Do 6fσ and 6hπ cross in FeH²⁶⁺?

An electron in ℝ³ has H = −½Δ − 26/r_A − 1/r_B in atomic units, with A and B fixed R apart. In ξ = (r_A+r_B)/R and η = (r_B−r_A)/R, the level 6fσ has axial angular momentum m = 0, 2 nodes in ξ and 3 nodes in η, and 6hπ has m = 1, no node in ξ and 4 nodes in η (the names are those of the united atom). Are their energies E(R) ever equal?

Bounds are rounded outwards (lower ones down, upper ones up). The column "apart by at least" and the percentage come from the printed bounds.

6fσ starts from charge 27's 6f as −81/8 − (39/70)R². 3sσ, 4pσ, 5dσ and 6fσ never cross, so at large R they end at −338/9 (n = 3 on A), −169/8 (n = 4 on A), −338/25 (n = 5 on A) and −169/18 (n = 6 on A), 6fσ with parabolic numbers n₁ = 2, n₂ = 3. There it is about −169/18 − 1/R − 9/(26R²).
6hπ starts from charge 27's 6h as −81/8 − 0.1227R². 2pπ, 3dπ, 4fπ, 5gπ and 6hπ never cross, so at large R they end at −169/2 (n = 2 on A), −338/9 (n = 3 on A), −169/8 (n = 4 on A), −338/25 (n = 5 on A) and −169/18 (n = 6 on A), 6hπ with parabolic numbers n₁ = 0, n₂ = 4. There it is about −169/18 − 1/R − 18/(13R²).
These series put 6fσ lower at small R and 6hπ lower at large R.

With E = −2p²/R², 2r_Ar_B(H−E) is the sum of X = −∂(ξ²−1)∂ + m²/(ξ²−1) + p²(ξ²−1) − 27Rξ on ξ > 1 and Y = −∂(1−η²)∂ + m²/(1−η²) + p²(1−η²) − 25Rη on |η| < 1. 6fσ pairs X's third eigenvalue α with Y's fourth β, and 6hπ the lowest with the fifth. As α + β grows with p and vanishes at the level, a level is above a trial energy exactly when its α + β > 0 there. On Laguerre and Legendre series, X and Y are diagonal plus a sum of squares. Dropping the squares beyond a cut gives exact floors under α and β, and zeroing the coefficients beyond it gives ceilings.
At R = 0.7 and p = 1.585, 6fσ has α ≤ −16.88 and β ≤ 16.72, so α + β ≤ −0.16; 6hπ has α ≥ −32.26 and β ≥ 32.45, so α + β ≥ 0.19. So 6fσ < −2(1.585/0.7)² < 6hπ.
At R = 1.2 and p = 2.71, 6fσ has α ≥ −21.4 and β ≥ 21.6, so α + β ≥ 0.2; 6hπ has α ≤ −37.4 and β ≤ 37.2, so α + β ≤ −0.2. So 6hπ < −2(2.71/1.2)² < 6fσ.
Hence they cross between 0.7 and 1.2. At 1.2, cuts at N Laguerre and L Legendre terms give:
N | L | 6hπ | 6fσ | apart by at least | time
4 | 6 | [−16.3, −9.1] | [−14.3, −8.7] | overlap | 10 ms
4 | 8 | [−10.82, −10.21] | [−10.58, −9.76] | overlap | 10 ms
5 | 10 | [−10.305, −10.297] | [−10.107, −10.089] | 0.19 | 10 ms
6 | 12 | [−10.298, −10.297] | [−10.096, −10.095] | 0.201 | 10 ms

Bisecting [0.7, 1.2], with cuts that enclose each level to 1/30 of their difference before rounding:
R | 6fσ | 6hπ | lower | N, L (each the larger of the two levels')
1 | [−10.192, −10.190] | [−10.254, −10.252] | 6hπ | 6, 10
0.8 | [−10.307, −10.303] | [−10.208, −10.207] | 6fσ | 6, 10
0.9 | [−10.248, −10.247] | [−10.230, −10.228] | 6fσ | 6, 10
0.95 | [−10.219, −10.218] | [−10.241, −10.240] | 6hπ | 6, 11
0.92 | [−10.2356, −10.2355] | [−10.2336, −10.2335] | 6fσ | 6, 11
0.94 | [−10.225, −10.224] | [−10.239, −10.238] | 6hπ | 6, 11
0.93 | [−10.2298, −10.2297] | [−10.2359, −10.2358] | 6hπ | 6, 11
0.925 | [−10.2327, −10.2326] | [−10.2348, −10.2346] | 6hπ | 6, 11
0.922 | [−10.23437, −10.23435] | [−10.23400, −10.23399] | 6fσ | 6, 12
A crossing lies in [0.922, 0.925], a range of 0.33%. The product RE falls as R grows, by the virial theorem, so the energy there is between 0.925×(−10.233)/0.922 ≥ −10.267 and 0.922×(−10.234)/0.925 ≤ −10.200, using long cuts for 6fσ's floor at 0.925 and its ceiling at 0.922.

There, uncertified, 6fσ has kinetic energy 9.70, ⟨ξ⟩ = 2.10 and ⟨η⟩ = −0.18 in its eigenfunctions of X and Y, and 6hπ has 10.45, 2.63 and −0.17, so the slopes differ by 0.75/0.922 ≈ 0.81.

Since RE falls, on a stretch [x, y] the difference 6fσ − 6hπ is at least (y × 6fσ's floor at y − x × 6hπ's ceiling at x)/y:
on [2.435, 2.5], (2.435×10.11 − 2.5×9.79)/2.5 ≥ 0.0571;
on [2.369, 2.435], (2.369×10.13 − 2.435×9.8)/2.435 ≥ 0.0554;
on [2.303, 2.369], (2.303×10.15 − 2.369×9.81)/2.369 ≥ 0.0572;
on [2.236, 2.303], (2.236×10.18 − 2.303×9.82)/2.303 ≥ 0.0638;
on [2.169, 2.236], (2.169×10.2 − 2.236×9.83)/2.236 ≥ 0.0643;
on [2.102, 2.169], (2.102×10.22 − 2.169×9.85)/2.169 ≥ 0.0543;
on [2.036, 2.102], (2.036×10.24 − 2.102×9.86)/2.102 ≥ 0.0584;
on [1.2, 1.207], (1.2×10.29 − 1.207×10.1)/1.207 ≥ 0.130.
With 20 more such stretches, not shown, that excludes a crossing from 1.2 to 2.5.